Heisenberg triangular-lattice fragment of six spins with a mode that reaches one spin

With Pauli matrices X, Y, Z, and no cut-off on the quanta, whose energy is the unit,
H = h + a†a + gV(a + a†), g = 2,
h = 0.5(X₁X₂ + Y₁Y₂ + Z₁Z₂ + X₂X₃ + Y₂Y₃ + Z₂Z₃ + X₃X₄ + Y₃Y₄ + Z₃Z₄ + X₃X₆ + Y₃Y₆ + Z₃Z₆ + X₄X₅ + Y₄Y₅ + Z₄Z₅ + X₄X₆ + Y₄Y₆ + Z₄Z₆ + X₅X₆ + Y₅Y₆ + Z₅Z₆),
V = Z₃.
Enclose the lowest energy E.

Bounds are rounded outwards (lower ones down, upper ones up). Gaps come from the printed numbers.

h has the lowest level −5.202. With |A|² = A†A, dropping |a + gV|² leaves h − 4V² ≥ −9.202, where
V² = 1.
The bound ignores the commutators
C = [h, V] = −i(X₂Y₃ − Y₂X₃ − X₃Y₄ + Y₃X₄ − X₃Y₆ + Y₃X₆),
D = [V, C] = −2(X₂X₃ + Y₂Y₃ + X₃X₄ + Y₃Y₄ + X₃X₆ + Y₃Y₆),
C†C = 6 − 2(Z₂Z₃ − X₂X₄ − Y₂Y₄ − X₂X₆ − Y₂Y₆ + Z₃Z₄ + Z₃Z₆ − X₄X₆ − Y₄Y₆).

Eigenstates have ⟨[H, Va]⟩ = ⟨(C − V)a − gV²⟩ = 0. Adding cg times this and its adjoint turns the square into |a + g(1 − c)V − gcC|², and leaves h − g²[(1 + c²)V² − c(1 − c)D + c²C†C]. Its lowest level, a lower bound on E for any c, is at least −8.752 at c = 0.02, −8.559 at 0.03, −8.246 at 0.05, −8.883 at 0.1 and −10.443 at 0.15 (near the best of eleven values tried, 30 ms in all). For c = 0.05 the operator is
h − 4.01V² + 0.19D − 0.01C†C = −4.07 + 0.5(X₁X₂ + Y₁Y₂ + Z₁Z₂ + X₄X₅ + Y₄Y₅ + Z₄Z₅ + Z₄Z₆ + X₅X₆ + Y₅Y₆ + Z₅Z₆) + 0.12(X₂X₃ + Y₂Y₃ + X₃X₄ + Y₃Y₄ + X₃X₆ + Y₃Y₆) + 0.52(Z₂Z₃ + Z₃Z₄ + Z₃Z₆) − 0.02(X₂X₄ + Y₂Y₄ + X₂X₆ + Y₂Y₆) + 0.48(X₄X₆ + Y₄Y₆).

The adiabatic bound works with the coordinate q = (a + a†)/2 instead. The zero-point energy of an oscillator of frequency κ gives a†a ≥ (1 − κ²)q² − (1 − κ)/2, and what is left can be minimized at each q. The lowest level of h + 4qV is concave in q, so it lies above its chords, and its slope is at most 4 in size. At q = 0, ±0.4, …, ±2.4 it is at least −5.202, −5.993, −7.381, −8.888, −10.436, −12.003, −13.58. With κ = 0.05 the worst piece is −4.168 − 3.9175q + 0.9975q² − 0.475, at q ≈ 1.964, so E ≥ −8.490. A finer and wider grid gives −8.489 at κ = 0.05, and a coherent state at q = 2 gives E ≤ −8.002.

Ritz gives −6.095 with 1 quantum, −6.675 with 2, −7.454 with 4, −7.960 with 8 and −8.0132961 with 16. From below, E ≥ x if every 64×64 pivot Fₙ = h + n − x − (n + 1)g²VFₙ₊₁⁻¹V is positive, where a completed square shows Fₙ ≥ n/2 for large n. With that and Ritz at 37 quanta, E is in [−8.0133044, −8.0133043] (0.2 s). Relative to the shift from h's level (≈ 2.81) the gaps are 42% (square), 8.3% (commutator) and 17% (adiabatic).

uncertified means | h | D | C†C
lowest level at c = 0 | −5.20 | 6.16 | 11.75
at c = 0.05 | −5.07 | 4.99 | 11.18
Ritz state, with ⟨a†a⟩ ≈ 3.8 | −4.16 | 1.32 | 11.06

As g varies, with the lower bounds on the left:
g | square | commutator (c) | adiabatic (κ) | E | coherent state
0.5 | −5.452 | −5.329 (0.15) | −5.316 (0.8) | [−5.277, −5.276] | −5.201
1 | −6.202 | −5.733 (0.15) | −5.766 (0.3) | [−5.566, −5.565] | −5.352
1.5 | −7.452 | −6.587 (0.1) | −6.827 (0.1) | [−6.405, −6.404] | −6.355
2 | −9.202 | −8.246 (0.05) | −8.489 (0.05) | [−8.014, −8.013] | −8.002
3 | −14.202 | −12.998 (0.03) | −13.420 (0.05) | [−12.925, −12.924] | −12.921
4 | −21.202 | −20.220 (0.02) | −20.392 (0) | [−19.893, −19.892] | −19.891